Zero-point isotope shift between ⁸⁹Y⁷⁹Br and ⁸⁹Y⁸¹Br

The ¹Σ⁺ state of ⁸⁹Y⁷⁹Br, not rotating, is modelled in cm⁻¹ on the whole line by

H = −0.681442 d²/dx² + V, V = 25390y² + 700y³ + 1600y⁴ − 500y⁵, y = 1 − e⁻ˣ < 1.

Here x = 1.3(r − 2.577) for a bond length r in Å, and the reduced mass 41.8075 u gives the kinetic coefficient K = 0.681442. V was fitted to CCSD(T)/def2-TZVPP energies from 2.34 to 2.88 Å (rms error 1 cm⁻¹ about its unrounded minimum) and made to keep a single well outside that range; the rounded numbers define H.

For ⁸⁹Y⁸¹Br (reduced mass 42.3616 u) V is the same and K = 0.672529. With E(K) the lowest eigenvalue, bound Δ = E(0.681442) − E(0.672529), and the rms spread of r in ⁸⁹Y⁷⁹Br. All claims are about this model, not about experiment.

Bounds, including derived ones and any figure marked "at least", are rounded outwards (lower ones down, upper ones up). Percentages of Δ come from the printed bounds, and ⟨V⟩ is the printed upper bound less the kinetic energy.

Sturm's theorem gives V ≥ 25329(y + 5×10⁻⁵)² − 0.023, a Morse curve, so at each K used below

E(K) ≥ 1.00005√(25329K) − K/4 − 0.023.

This is 131.191 for ⁸⁹Y⁷⁹Br and 130.331 for ⁸⁹Y⁸¹Br. The state exp(−px − be⁻ˣ) has kinetic energy Kp/2. For ⁸⁹Y⁷⁹Br, p = 192.52 and b = 193 give 65.595607 and ⟨V⟩ ≈ 65.807005, so E ≤ 131.402612, with energy variance 0.05676. For ⁸⁹Y⁸¹Br, p = 193.92 and b = 194.4 give 65.208412 and ⟨V⟩ ≈ 65.332873, so E ≤ 130.541285, with energy variance 0.04691. From V ≥ 25300y², the next levels are at least 392.3 and 389.8. Temple's inequality subtracts 0.05676/260.90 and 0.04691/259.26, leaving the lower bounds 131.402393 and 130.541103.

Subtracting gives 0.64 ≤ Δ ≤ 1.08 with the Morse bound. But H is linear in K, so E(K) is concave, and the slope Δ/0.008913 lies between those of chords reaching a distance h further out on either side, to fictitious masses. Errors in E are then multiplied by 0.008913/h, while curvature costs more as h grows. With h = 0.1, the Morse formula gives E(0.781442) ≥ 140.476 and E(0.572529) ≥ 120.262, so

(140.476 − 131.402612)/0.1 ≤ Δ/0.008913 ≤ (130.541285 − 120.262)/0.1, or 0.80 ≤ Δ ≤ 0.92.

The table repeats this with three grades of bound on E, each also calculated at the fictitious masses. The last multiplies the trial state by a sextic in y (5 ms per mass), which gives [131.4025273, 131.4025274] and [130.5412239, 130.5412240] for the two real ones.

Δ from | Morse | Temple | Temple, 7 functions
subtraction | [0.64, 1.08] | [0.86110, 0.86151] | [0.8613033, 0.8613035]
h = 0.3 | [0.77, 1.00] | [0.78, 1.00] | [0.78, 1.00]
h = 0.1 | [0.80, 0.92] | [0.829, 0.899] | [0.829, 0.899]
h = 0.03 | [0.78, 0.94] | [0.849, 0.875] | [0.849, 0.875]
h = 0.007 | [0.58, 1.14] | [0.855, 0.867] | [0.856, 0.867]
h = 0.001 | [−1.1, 2.8] | [0.8562, 0.8661] | [0.8581, 0.8645]

With the Morse bound, chords at h = 0.1 narrow the width from 51% of Δ to 14%. With Temple's, subtraction (0.048% of Δ) beats the best chords (1.1%, at h = 0.001). With 7 functions, subtraction (2.3×10⁻⁵% of Δ) beats the best chords (0.74%, at h = 0.001). The table's best ends give 0.8613033 ≤ Δ ≤ 0.8613035 cm⁻¹. The harmonic rule √25390·(√0.681442 − √0.672529) = 0.863054 is too high by at least 0.0017; less the Morse term 0.008913/4 it is 0.860826, too low by at least 0.00047.

The slope dE/dK is ⟨−d²/dx²⟩. Chords to K = 0.681442 ± 0.0007, with 11 functions, put it between 96.292 and 96.342, so Heisenberg's inequality gives Var x ≥ 1/(4·96.342). In the other direction, the sum rule Σₙ(Eₙ − E₀)|x₀ₙ|² = 0.681442 gives Var x ≤ 0.681442/(E₁ − E₀). From V ≥ 25300y², E₂ ≥ 652, and Lehmann's method with 10 functions proves E₁ − E₀ ≥ 261.891. Dividing by the scale 1.3 Å⁻¹, the rms spread of r in ⁸⁹Y⁷⁹Br lies in [3.9184, 3.9239] pm. A grid solution has 3.9214 pm, with 0.25% of the sum rule beyond n = 1 (both uncertified). The harmonic value 3.91501 pm is too low by at least 0.0033 pm.

Gaps and ratios use the printed bounds unless stated. Intermediate decimals and uncertified values are each rounded from full precision.